Umbrella motion of 2-cyanoaniline

Let x measure the pyramidal distortion at the N of NH₂ in 2-cyanoaniline (SMILES N#Cc1ccccc1N), as mass-weighted distance from planarity along a relaxed path, in units of 0.65 √u Å. In cm⁻¹, on the whole line,

H = −39.9 d²/dx² + V, V = −800.7x² + 701x⁴.

V was fitted to MP2/def2-TZVP energies for |x| ≤ 1.3 (rms error 10 cm⁻¹); the rounded numbers define H. Bound the lowest even and odd levels, E₀ and E₁, and their difference δ. All claims are about this model, not about experiment.

Bounds, including derived ones and any figure marked "at most", are rounded outwards (lower ones down, upper ones up). Widths, ratios and the percentage come from the printed numbers.

V has minima of −228.6 at x = ±0.756, with harmonic quantum 505.6. A tangent to V as a function of x² is an oscillator that lies under it:

V ≈ −244 + 26.48x² + 701(x² − 0.59)².

Dropping the last term gives E₀ ≥ −212, from −244.0 + √(39.9·26.48). That falls short of the best upper bound below by 90% of the zero-point energy, 169.8. The tangent at x² = 0.7 gives E₁ ≥ −89, from −343.5 + 3√(39.9·180.7).

Bazley and Fox keep part of what was dropped: R² ≥ RPR for any projector P. For that take

V = −4738.76 + 2844.5x² + 701(x² − 2.6)².

Its oscillator has states |n⟩ at −4738.76 + 336.891(2n + 1), and R = x² − 2.6 has ⟨n|R|n⟩ = 0.05922(2n + 1) − 2.6 and ⟨n + 2|R|n⟩ = 0.05922√((n + 1)(n + 2)). The rest of V is 701R². With P on the first N states of a given parity, only finitely many levels move. For N = 1, R|0⟩ = −2.541|0⟩ + 0.08375|2⟩, so the even block is

[123.5, −149.2; −149.2, −3049.4],

with lowest eigenvalue at least −3057; the first unmoved even level is −1707. The smaller of the two bounds E₀, and is still below the tangent bound. Upper ends in the table are Ritz values in the same N + 1 states.

N | E₀ | E₁ | δ | width/final δ | time
1 | [−3057, 12] | [−2388, 151] | [−2400, 3208] | 55 | 7 ms
2 | [−1724, −39] | [−1068, 66] | [−1029, 1790] | 27 | 7 ms
4 | [−58.93, −58.69] | [43.20, 43.83] | [101.89, 102.76] | 0.0085 | 10 ms
6 | [−58.770, −58.758] | [43.8129, 43.8159] | [102.570, 102.586] | 0.00016 | 10 ms
8 | [−58.759327, −58.759240] | [43.815481, 43.815526] | [102.57472, 102.57486] | 1.4×10⁻⁶ | 10 ms
10 | [−58.75924739, −58.75924670] | [43.81552125, 43.81552168] | [102.57476, 102.57477] | 9.7×10⁻⁸ | 10 ms

The two brackets separate at N = 4. At N = 4 the lower bound on E₀ is off by at most 0.18 and the upper one by at most 0.070. The last row also gives E₂ in [351.57100, 351.57102] and E₃ in [682.70982, 682.70985]. Since E₀ < V(0) = 0, the ground state of 2-cyanoaniline dips at planarity; the higher eigenvalues of the last row's matrices show that exactly 1 level lies below the barrier. E₃ − E₂ is 3.2 times δ.

With the same V and other masses, and R chosen afresh for each:

change | kinetic coefficient | N | E₀ | δ | lower end/102.57476
D for H on the N of NH₂ | 24.4 | 10 | [−81.3123, −81.3122] | [52.110, 52.111] | 0.508
T for H on the N of NH₂ | 18.4 | 8 | [−92.9357, −92.9355] | [32.835, 32.836] | 0.320

Gaps and ratios use the printed bounds unless stated. Intermediate decimals and uncertified values are each rounded from full precision. The final bounds are the row N = 10, and the worked block is the row N = 1.